Sharing out the kinetic energy in H₈⁷⁺ as a piece of the square lattice

Nuclei 1–8, each of charge 1, are fixed in the xy plane at (0,0), (0,1), (0,2), (1,0), (1,1), (1,2), (2,1) and (3,1), in units of 0.8. An electron in ℝ³, at distances r₁, …, r₈ from them, has H = −½Δ − 1/r₁ − … − 1/r₈ in atomic units. How well do fragments of fewer than 8 nuclei bound its ground energy E from below?

Bounds are rounded outwards (lower ones down, upper ones up). Gaps, and the percentages of them closed, come from the printed bounds.

The point group C₂v makes the sites within {1,3} and {4,6} equivalent. The distances are
site | to 1 | to 2 | to 3 | to 4 | to 5 | to 6 | to 7 | to 8
1 | 0 | 0.8 | 1.6 | 0.8 | 1.13 | 1.79 | 1.79 | 2.53
2 | 0.8 | 0 | 0.8 | 1.13 | 0.8 | 1.13 | 1.6 | 2.4
4 | 0.8 | 1.13 | 1.79 | 0 | 0.8 | 1.6 | 1.13 | 1.79
5 | 1.13 | 0.8 | 1.13 | 0.8 | 0 | 0.8 | 0.8 | 1.6
7 | 1.79 | 1.6 | 1.79 | 1.13 | 0.8 | 1.13 | 0 | 0.8
8 | 2.53 | 2.4 | 2.53 | 1.79 | 1.6 | 1.79 | 0.8 | 0

If H is an average of Hamiltonians with charges on fewer sites, E is at least the average of their ground energies, since H's ground state is a trial state for each of these fragments. If each fragment's weight is shared among its images under C₂v, it's enough to match the total charges 2 on {1,3}, 1 on {2}, 2 on {4,6}, 1 on {5}, 1 on {7} and 1 on {8}. Single atoms do best with charge 8 each and the weights 1/4, 1/8, 1/4, 1/8, 1/8 and 1/8, which gives E ≥ −32. For more sites, a search with linear programs picks weights, and charges in steps of 0.5. Beyond pairs it skips some sets of sites, favouring the most spread out. Pairs are certified in spheroidal coordinates, larger fragments by Birman–Schwinger.

With nearest-neighbour pairs:
−½Δ − 4/r₁ − 4/r₄ (sites 0.8 apart) ≥ −14.14, weight 1/2
−½Δ − 4/r₂ − 4/r₅ (sites 0.8 apart) ≥ −14.14, weight 1/4
−½Δ − 4/r₇ − 4/r₈ (sites 0.8 apart) ≥ −14.14, weight 1/4
The charges add up: (1/2)(4) = 2 on {1,3}; (1/4)(4) = 1 on {2}; (1/2)(4) = 2 on {4,6}; (1/4)(4) = 1 on {5}; (1/4)(4) = 1 on {7}; (1/4)(4) = 1 on {8}. So E ≥ −(1/2)(14.14) − (1/4)(14.14) − (1/4)(14.14) ≥ −14.14.

With all pairs:
−½Δ − 4/r₁ − 4/r₆ (sites 1.79 apart) ≥ −10.32, weight 1/2
−½Δ − 4/r₂ − 4/r₇ (sites 1.6 apart) ≥ −10.65, weight 1/4
−½Δ − 4/r₅ − 4/r₈ (sites 1.6 apart) ≥ −10.65, weight 1/4
The charges add up: (1/2)(4) = 2 on {1,3}; (1/4)(4) = 1 on {2}; (1/2)(4) = 2 on {4,6}; (1/4)(4) = 1 on {5}; (1/4)(4) = 1 on {7}; (1/4)(4) = 1 on {8}. So E ≥ −(1/2)(10.32) − (1/4)(10.65) − (1/4)(10.65) ≥ −10.49.

With triples:
−½Δ − 2.5/r₁ − 2.5/r₃ − 2.5/r₅ (sites 1.6, 1.13, 1.13 apart) ≥ −8.09, weight 1/15
−½Δ − 2.5/r₁ − 2.5/r₃ − 2.5/r₇ (sites 1.6, 1.79, 1.79 apart) ≥ −6.57, weight 56/1585
−½Δ − 3/r₁ − 3/r₃ − 3/r₇ ≥ −8.48, weight 59/951
−½Δ − 2.5/r₁ − 2.5/r₅ − 3/r₈ (sites 1.13, 2.53, 1.6 apart) ≥ −7.54, weight 94/951
−½Δ − 3/r₁ − 2.5/r₆ − 2.5/r₇ (sites 1.79, 1.79, 1.13 apart) ≥ −7.73, weight 92/317
−½Δ − 2.5/r₂ − 3/r₄ − 3/r₆ (sites 1.13, 1.13, 1.6 apart) ≥ −9.44, weight 202/951
−½Δ − 2/r₂ − 2.5/r₅ − 3/r₈ (sites 0.8, 2.4, 1.6 apart) ≥ −7.64, weight 223/951
The charges add up: (1/15)(5) + (56/1585)(5) + (59/951)(6) + (94/951)(2.5) + (92/317)(3) = 2 on {1,3}; (202/951)(2.5) + (223/951)(2) = 1 on {2}; (92/317)(2.5) + (202/951)(6) = 2 on {4,6}; (1/15)(2.5) + (94/951)(2.5) + (223/951)(2.5) = 1 on {5}; (56/1585)(2.5) + (59/951)(3) + (92/317)(2.5) = 1 on {7}; (94/951)(3) + (223/951)(3) = 1 on {8}. So E ≥ −(1/15)(8.09) − (56/1585)(6.57) − (59/951)(8.48) − (94/951)(7.54) − (92/317)(7.73) − (202/951)(9.44) − (223/951)(7.64) ≥ −8.09.

With quadruples:
−½Δ − 2/r₁ − 2/r₃ − 2/r₅ − 2/r₇ (sites 1.6, 1.13, 1.79, 1.13, 1.79, 0.8 apart) ≥ −8.02, weight 1/2
−½Δ − 2/r₂ − 2/r₄ − 2/r₆ − 2/r₈ (sites 1.13, 1.13, 2.4, 1.6, 1.79, 1.79 apart) ≥ −7.00, weight 1/2
The charges add up: (1/2)(4) = 2 on {1,3}; (1/2)(2) = 1 on {2}; (1/2)(4) = 2 on {4,6}; (1/2)(2) = 1 on {5}; (1/2)(2) = 1 on {7}; (1/2)(2) = 1 on {8}. So E ≥ −(1/2)(8.02) − (1/2)(7.00) ≥ −7.51.

All 8 nuclei together, with 11 Sturmian shells each, give −7.1644 ≤ E ≤ −7.1586 in 2.2 s. Gaps are measured from −7.1586.
fragments | site sets tried | lower | gap/(−E) | previous gap closed | added time
atoms | 6 | −32 | 347% | – | –
nearest-neighbour pairs | 6 | −14.14 | 98% | 72% | 90 ms
all pairs | 18 | −10.49 | 47% | 52% | 0.4 s
triples | 13 | −8.09 | 13% | 72% | 28 s
quadruples | 12 | −7.51 | 4.9% | 62% | 22 s

By weight, the chosen pairs are 1.70 apart, against 1.38 over all 28 pairs. Searching again without one pair and its equivalents takes −10.49 to −10.68 for {2,7}, −10.68 for {5,8} and −10.65 for {1,6}. The pair bound lets each fragment choose its own state, with these uncertified moments:
state | ⟨−½Δ⟩ | ⟨1/r⟩ at 1,3 | ⟨1/r⟩ at 2 | ⟨1/r⟩ at 4,6 | ⟨1/r⟩ at 5 | ⟨1/r⟩ at 7 | ⟨1/r⟩ at 8
{1,6}, charges 4, 4 | 7.64 | 2.24 | – | 2.24 | – | – | –
{2,7}, charges 4, 4 | 7.45 | – | 2.26 | – | – | 2.26 | –
{5,8}, charges 4, 4 | 7.45 | – | – | – | 2.26 | – | 2.26
all 8 | 1.9 | 0.988 | 1.35 | 1.16 | 1.73 | 1.04 | 0.585
On average they pay 7.55 of kinetic energy for 18.0 of attraction, where the real state pays 1.9 for 9.1.

The nuclei repel by at least 23.61, so the −14.14 from nearest-neighbour pairs, unlike the atoms' bound, puts this geometry above −0.5, the energy of hydrogen and 7 distant bare nuclei.